Building a superpotential for the Lennard-Jones (6,3) potential, one function at a time

In the continuum in three dimensions, H = −∇² + V(r) (ħ = 1, mass ½), with V(r) = 150(1/r⁶ − 2/r³). Bound the lowest level E with ℓ = 0 and with ℓ = 1 by factorizing H. Errors are relative to the binding energy.

Bounds are rounded outwards (lower ones down, upper ones up). Errors come from the printed numbers, unless stated otherwise.

For ℓ = 0 and any φ(r), let A = d/dr − 1/r + φ. On reduced radial functions H = A†A + L, where L = V + φ′ + 2φ/r − φ², so E ≥ inf L (Barta), as A†A ≥ 0. If the solution of Au = 0 has a finite norm and energy, it gives the upper bound ⟨L⟩. Maximizing inf L is a convex problem. Of 30 candidate terms, each step adds the one that does best and can be rounded and proved in interval arithmetic, with near ties going to the shorter formula. A few of the others, picked by rank, are compared with it, using unrounded and uncertified optima. The tables give each step's bounds, L at a few radii, and the time to round and prove the lower bound. Errors are measured from the middle of the node count's interval.

1. Alone, r e^(−4r²) leaves an error of 24%. Using e^(−5r) instead would make it 1.1 times as large, and using r/√(25 + r²) instead would make it 1.1 times as large. With φ = −126r e^(−4r²), L = 150/r⁶ − 300/r³ − 378e^(−4r²) + 1008r²e^(−4r²) − 15876r²e^(−8r²) ≥ −144, tightest at r ≈ 0.99.
2. Adding r/(25 + r²) removes 86% of the error. That gain would be 99.9% as large with r e^(−0.04r²), 91% with e^(−0.2r) and 79% with 1/r³. With φ = −252r e^(−4r²) + 96r/(25 + r²), L = 150/r⁶ − 300/r³ + 288/(25 + r²) − 9408r²/(25 + r²)² − 756e^(−4r²) + 2016r²e^(−4r²) + 48384r²e^(−4r²)/(25 + r²) − 63504r²e^(−8r²) ≥ −120.2, tightest at r ≈ 0.80 and 1.1.
3. Adding r e^(−5r) removes 32% of the error. That gain would be 86% as large with e^(−5r), 47% with r/(0.04 + r²) and 16% with r e^(−0.25r²). With φ = −189r e^(−4r²) + 109r/(25 + r²) − 272r e^(−5r), L = 150/r⁶ − 300/r³ + 327/(25 + r²) − 12099r²/(25 + r²)² − 816e^(−5r) + 1360r e^(−5r) + 59296r²e^(−5r)/(25 + r²) − 73984r²e^(−10r) − 567e^(−4r²) + 1512r²e^(−4r²) + 41202r²e^(−4r²)/(25 + r²) − 102816r²e^(−r(5 + 4r)) − 35721r²e^(−8r²) ≥ −118.9, tightest at r ≈ 0.84 and 1.1.
4. Adding r e^(−0.5r) removes 76% of the error. That gain would be 99.7% as large with r e^(−0.25r²). With φ = −54r e^(−4r²) + 81r/(25 + r²) − 915r e^(−5r) + 5.1875r e^(−0.5r), φ′ = 54(8r² − 1)e^(−4r²) − 81(5 + r)(r − 5)/(25 + r²)² + 915(5r − 1)e^(−5r) + 2.59375(2 − r)e^(−0.5r) and L ≥ −116.83, tightest at r ≈ 0.93 and 1.2.
5. Adding 1/r³ removes 96% of the error. That gain would be 97% as large with e^(−5r). With φ = −28r e^(−4r²) − 54r/(25 + r²) + 284r e^(−5r) + 19.694r e^(−0.5r) − 12.2462/r³, φ′ = 28(8r² − 1)e^(−4r²) + 54(5 + r)(r − 5)/(25 + r²)² + 284(1 − 5r)e^(−5r) + 9.847(2 − r)e^(−0.5r) + 36.7386/r⁴ and L ≥ −116.2, tightest at r ≈ 0.91, 1.1 and 1.4.

A validated node count gives −116.1740 < E < −116.1739.
step | lower | error | upper | error | L(0.8) | L(0.95) | L(1) | L(1.1) | L(1.2) | time
1 | −144 | 24% | u ∉ L² | – | −54 | −142 | −144 | −135 | −120 | 20 ms
2 | −120.2 | 3.5% | ∞ | – | −119.9 | −115.0 | −117.0 | −120.1 | −117.7 | 40 ms
3 | −118.9 | 2.3% | ∞ | – | −115.9 | −117.4 | −118.0 | −118.8 | −116.1 | 40 ms
4 | −116.83 | 0.56% | ∞ | – | −100.6 | −116.77 | −116.55 | −116.65 | −116.79 | 60 ms
5 | −116.2 | 0.022% | u ∉ L² | – | −115.413 | −116.187 | −116.180 | −116.198 | −116.193 | 0.1 s

Refitting without one term multiplies the final unrounded error by 5.5 (r e^(−4r²)), 5.2 (r/(25 + r²)), 6.3 (r e^(−5r)), 46 (r e^(−0.5r)) and 26 (1/r³). At step 4 the dual optimum (uncertified), the lowest-energy distribution that these terms can't rule out, puts probabilities 0.3705, 0.6281 and 0.0014 at r ≈ 0.927, 1.18 and 3.33. Its ⟨r⟩ ≈ 1.09 and ⟨V⟩ ≈ −132 compare with the true 1.09 and −132.

For ℓ = 1, L = V + φ′ + 4φ/r − φ².

1. Alone, r/√(25 + r²) leaves an error of 26%. Using r/(25 + r²) instead would make it about the same, and using r e^(−0.04r²) instead would make it about the same. With φ = 11r/√(25 + r²), L = 150/r⁶ − 300/r³ + 55/√(25 + r²) − 121r²/(25 + r²) − 11r²/(25 + r²)^(3/2) ≥ −144, tightest at r ≈ 1.0.
2. Adding r e^(−4r²) removes 44% of the error. That gain would be 57% as large with e^(−5r). With φ = 11.4r/√(25 + r²) − 171r e^(−4r²), L = 150/r⁶ − 300/r³ + 57/√(25 + r²) − 129.96r²/(25 + r²) − 11.4r²/(25 + r²)^(3/2) − 855e^(−4r²) + 1368r²e^(−4r²) + 3898.8r²e^(−4r²)/√(25 + r²) − 29241r²e^(−8r²) ≥ −131, tightest at r ≈ 0.98 and ∞.
3. Adding r e^(−0.04r²) removes 80% of the error. That gain would be 99.7% as large with r/(25 + r²). The term r/√(25 + r²) drops out. With φ = −241r e^(−4r²) + 4.6r e^(−0.04r²), L = 150/r⁶ − 300/r³ + 23e^(−0.04r²) − 0.368r²e^(−0.04r²) − 21.16r²e^(−0.08r²) − 1205e^(−4r²) + 1928r²e^(−4r²) + 2217.2r²e^(−4.04r²) − 58081r²e^(−8r²) ≥ −117.8, tightest at r ≈ 0.81 and 1.1.

A validated node count gives −114.42 < E < −114.41.
step | lower | error | upper | error | L(0.8) | L(0.95) | L(1.1) | L(1.2) | L(2) | time
1 | −144 | 26% | ∞ | – | −6 | −139 | −136 | −119 | −42 | 20 ms
2 | −131 | 14% | ∞ | – | −78 | −130 | −124 | −113 | −43 | 30 ms
3 | −117.8 | 3.0% | u ∉ L² | – | −117.4 | −113.4 | −117.7 | −115.7 | −78.3 | 50 ms

At step 3 the dual optimum (uncertified), the lowest-energy distribution that these terms can't rule out, puts probabilities 0.066 and 0.934 at r ≈ 0.813 and 1.11. Its ⟨r⟩ ≈ 1.09 and ⟨V⟩ ≈ −133 compare with the true 1.09 and −132.